3-state Potts model on the Cairo pentagonal lattice, with J₁, J₂, J₄ and J₅

The infinite Cairo pentagonal lattice has sites (0,0), (4,4) of type A and (1,−3), (−3,−1), (3,1), (−1,3) of type B, repeated with periods (8,0) and (0,8), with metric R² = x² + y². Each site has one of 3 colours s, and H = Σ J δ(sᵢ, sⱼ), counting each pair once, with couplings labelled by symmetry class.

class | R² | example | pairs per site
1 | 8 | (5,−1) to (3,1), B–B | 1/3
2 | 10 | (0,0) to (3,1), A–B | 4/3
4 | 26 | (0,0) to (1,5), A–B | 4/3
5 | 32 | (0,0) to (4,4), A–A | 2/3

Bound the ground-state energy per site, E₀, for (J₁, J₂, J₄, J₅) = (−3, −2, 1, 1), (5, 1, −4, −1), (3, −2, 1, 1) and (3, 3, −1, −1).

With spatial averages P = ⟨δ(sᵢ, sⱼ)⟩, the energy per site is E = (1/3)J₁P₁ + (4/3)J₂P₂ + (4/3)J₄P₄ + (2/3)J₅P₅. An inequality that holds in every state of a small cluster can be averaged over all the cluster's symmetry images. That makes it a linear constraint on these moments in any configuration, periodic or not. Below, a, b, c, … are the values on a cluster's sites, in order, and brackets give the classes of their pairs. Each step adds a constraint that the last optimum violates, and minimizes E again. The steps were picked from a wider search, with the final certificate known.

For (−3, −2, 1, 1), E = −P₁ − (8/3)P₂ + (4/3)P₄ + (2/3)P₅. Term by term, E ≥ −11/3 at the moments (P₁, P₂, P₄, P₅) = (1, 1, 0, 0).
On the triangle a (5,−1), b (0,0), c (3,1) [ac in class 1; bc in 2; ab in 4], weights 1, 1, −1 give ⟨Σ N²⟩ = 3 − 2P₁ − 2P₂ + 2P₄ ≥ 1, or L₁ = 1 − P₁ − P₂ + P₄ ≥ 0. Here N is the total weight of the sites of one colour, and 3 integers with a given sum have the least Σ N² when as equal as possible. It was −1 at the last optimum; now linear programming gives E ≥ −8/3 at (0, 1, 0, 0).
On the triangle a (0,0), b (3,1), c (4,4) [ab, bc in 2; ac in 5], weights 1, −1, 1 give ⟨Σ N²⟩ = 3 − 4P₂ + 2P₅ ≥ 1, or L₂ = 1 − 2P₂ + P₅ ≥ 0. It was −1; now E ≥ −2 at (0, 1, 0, 1).
On (4,−4), (0,0), (3,1) [bc in 2; ac in 4; ab in 5], weights 1, −1, 1 give ⟨Σ N²⟩ = 3 − 2P₂ + 2P₄ − 2P₅ ≥ 1, or L₃ = 1 − P₂ + P₄ − P₅ ≥ 0. It was −1; now E ≥ −17/9 at (1/3, 2/3, 0, 1/3).
On a (5,−1), b (0,0), c (3,1), d (4,4) [ac in 1; bc, cd in 2; ab, ad in 4; bd in 5], weights 1, 1, −1, 1 give ⟨Σ N²⟩ = 4 − 2P₁ − 4P₂ + 4P₄ + 2P₅ ≥ 1+1, or L₄ = 1 − P₁ − 2P₂ + 2P₄ + P₅ ≥ 0. It was −1/3; now E ≥ −11/6 at (1/2, 3/4, 1/4, 1/2).
The certificate is E + 11/6 = (5/6)L₁ + (2/3)L₂ + (1/6)L₃ + (1/6)L₄, in which no term is negative. From above, a search of periodic cells suggests colour 1 where x − y ≡ 0, 2, 14 mod 16; otherwise colour 2 (12-site cell). Per cell 2 of 4, 12 of 16, 4 of 16 and 4 of 8 pairs are alike, which matches the optimum, so E₀ = −11/6.
Relative to the ordering energy (a uniformly random configuration’s energy minus this one’s), −5/9 + 11/6 = 23/18, the gap went 143%, 65%, 13%, 4.3%, 0, and dropping one constraint reopens it to 22% (L₁), 39% (L₂), 13% (L₃) or 4.3% (L₄). For general couplings the multipliers are (−3J₁ − 2J₂ − 6J₄ − 2J₅)/6 on L₁, (−2J₂ − 2J₄)/3 on L₂, (J₁ − 2J₂ + 2J₄ − 2J₅)/6 on L₃ and (J₁ + 2J₂ + 6J₄ + 2J₅)/6 on L₄. Varying J₄ alone, the proof holds for 5/6 ≤ J₄ ≤ 11/6. Below 5/6 the structure is beaten by colour 1 everywhere, with moments (1, 1, 1, 1).

For (5, 1, −4, −1), E = (5/3)P₁ + (4/3)P₂ − (16/3)P₄ − (2/3)P₅. With L₁ to L₄, E ≥ −6 at (0, 0, 1, 1).
On the sites of L₃, weights −1, 1, 1 give ⟨Σ N²⟩ = 3 + 2P₂ − 2P₄ − 2P₅ ≥ 1, or L₅ = 1 + P₂ − P₄ − P₅ ≥ 0. It was −1; now E ≥ −16/3 at (0, 0, 1, 0).
On (5,−1), (0,0), (4,4) [ab, ac in 4; bc in 5], weights −1, 1, 1 give ⟨Σ N²⟩ = 3 − 4P₄ + 2P₅ ≥ 1, or L₆ = 1 − 2P₄ + P₅ ≥ 0. It was −1; now E ≥ −14/3 at (0, 1, 1, 1).
On the sites of L₁, weights 1, −1, 1 give ⟨Σ N²⟩ = 3 + 2P₁ − 2P₂ − 2P₄ ≥ 1, or L₇ = 1 + P₁ − P₂ − P₄ ≥ 0. It was −1; now E ≥ −4 at (0, 1/4, 3/4, 1/2).
The certificate is E + 4 = 2L₅ + (4/3)L₆ + (2/3)L₇ + P₁. Take colour 1 at (5,−1), (0,0), (−5,1), (7,3), (1,5); otherwise colour 2, with periods (8,8), (8,−8) (12-site cell). Per cell 0 of 4, 4 of 16, 12 of 16 and 4 of 8 pairs are alike, which matches the optimum, so E₀ = −4.
Relative to the ordering energy, −1 + 4 = 3, the gap went 67%, 44%, 22%, 0, and dropping one constraint reopens it to 67% (L₅), 44% (L₆) or 22% (L₇). In this structure (4,12) and (4,4) and their periodic copies can each change at no cost, and no two share a term, so the residual entropy is at least (1/6) ln 2 per site.

For (3, −2, 1, 1), E = P₁ − (8/3)P₂ + (4/3)P₄ + (2/3)P₅. With L₁ to L₇, E ≥ −14/9 at (0, 2/3, 0, 1/3).
The certificate is E + 14/9 = (10/9)L₂ + (4/9)L₃ + P₁ + (8/9)P₄. Take colour 1 at (−8,−8), (−9,−5), (12,−4), (1,−3), (9,−3), (−3,−1), (13,−1), (0,0), (3,1), (4,4), (5,7), (8,8), (−5,9), (11,9), (−1,11), (7,11), (−4,12), (−7,13); colour 2 at (5,−9), (8,−8), (−5,−7), (11,−7), (−1,−5), (7,−5), (−4,−4), (−7,−3), (−8,0), (−9,3), (12,4), (1,5), (9,5), (−3,7), (13,7), (0,8), (3,9), (4,12); otherwise colour 3, with periods (24,0), (0,24) (54-site cell). Per cell 0 of 18, 48 of 72, 0 of 72 and 12 of 36 pairs are alike, which matches the optimum, so E₀ = −14/9.
Relative to the ordering energy, 1/9 + 14/9 = 5/3, dropping one constraint reopens the gap to 13% (L₂) or 27% (L₃). The simpler choice of colour 1 at (1,−3), (−3,−1), (0,0), (3,1); colour 2 at (7,3), (4,4), (1,5), (0,8); otherwise colour 3, with periods (8,8), (8,−8) (12-site cell) has moments (0, 5/8, 0, 1/4), so the certificate's nonzero term is L₃ = 1/8, and it lies (4/9)·(1/8) = 1/18 above the lower bound.

For (3, 3, −1, −1), E = P₁ + 4P₂ − (4/3)P₄ − (2/3)P₅. With L₁ to L₇, E ≥ −10/9 at (0, 0, 2/3, 1/3).
The certificate is E + 10/9 = (8/9)L₅ + (2/9)L₆ + P₁ + (28/9)P₂. Take colour 1 at (−8,−8), (−1,−5), (7,−5), (12,−4), (−7,−3), (5,−1), (0,0), (−5,1), (11,1), (4,4), (−3,7), (13,7), (8,8), (3,9), (−9,11), (−4,12), (1,13), (9,13); colour 2 at (5,−9), (0,−8), (−5,−7), (11,−7), (4,−4), (−3,−1), (13,−1), (8,0), (3,1), (−9,3), (−4,4), (1,5), (9,5), (−8,8), (−1,11), (7,11), (12,12), (−7,13); otherwise colour 3, with periods (24,0), (0,24) (54-site cell). Per cell 0 of 18, 0 of 72, 48 of 72 and 12 of 36 pairs are alike, which matches the optimum, so E₀ = −10/9.
Relative to the ordering energy, 1 + 10/9 = 19/9, dropping one constraint reopens the gap to 42% (L₅) or 11% (L₆). As P₅ = 1/3 − (2/3)L₅ + (1/3)L₆ + (2/3)P₂, any configuration within ε of E₀ has 1/3 − (3/4)ε ≤ P₅ ≤ 1/3 + (3/2)ε.

The searches whose results were kept took 0.09 s, with candidate clusters and inequalities already listed.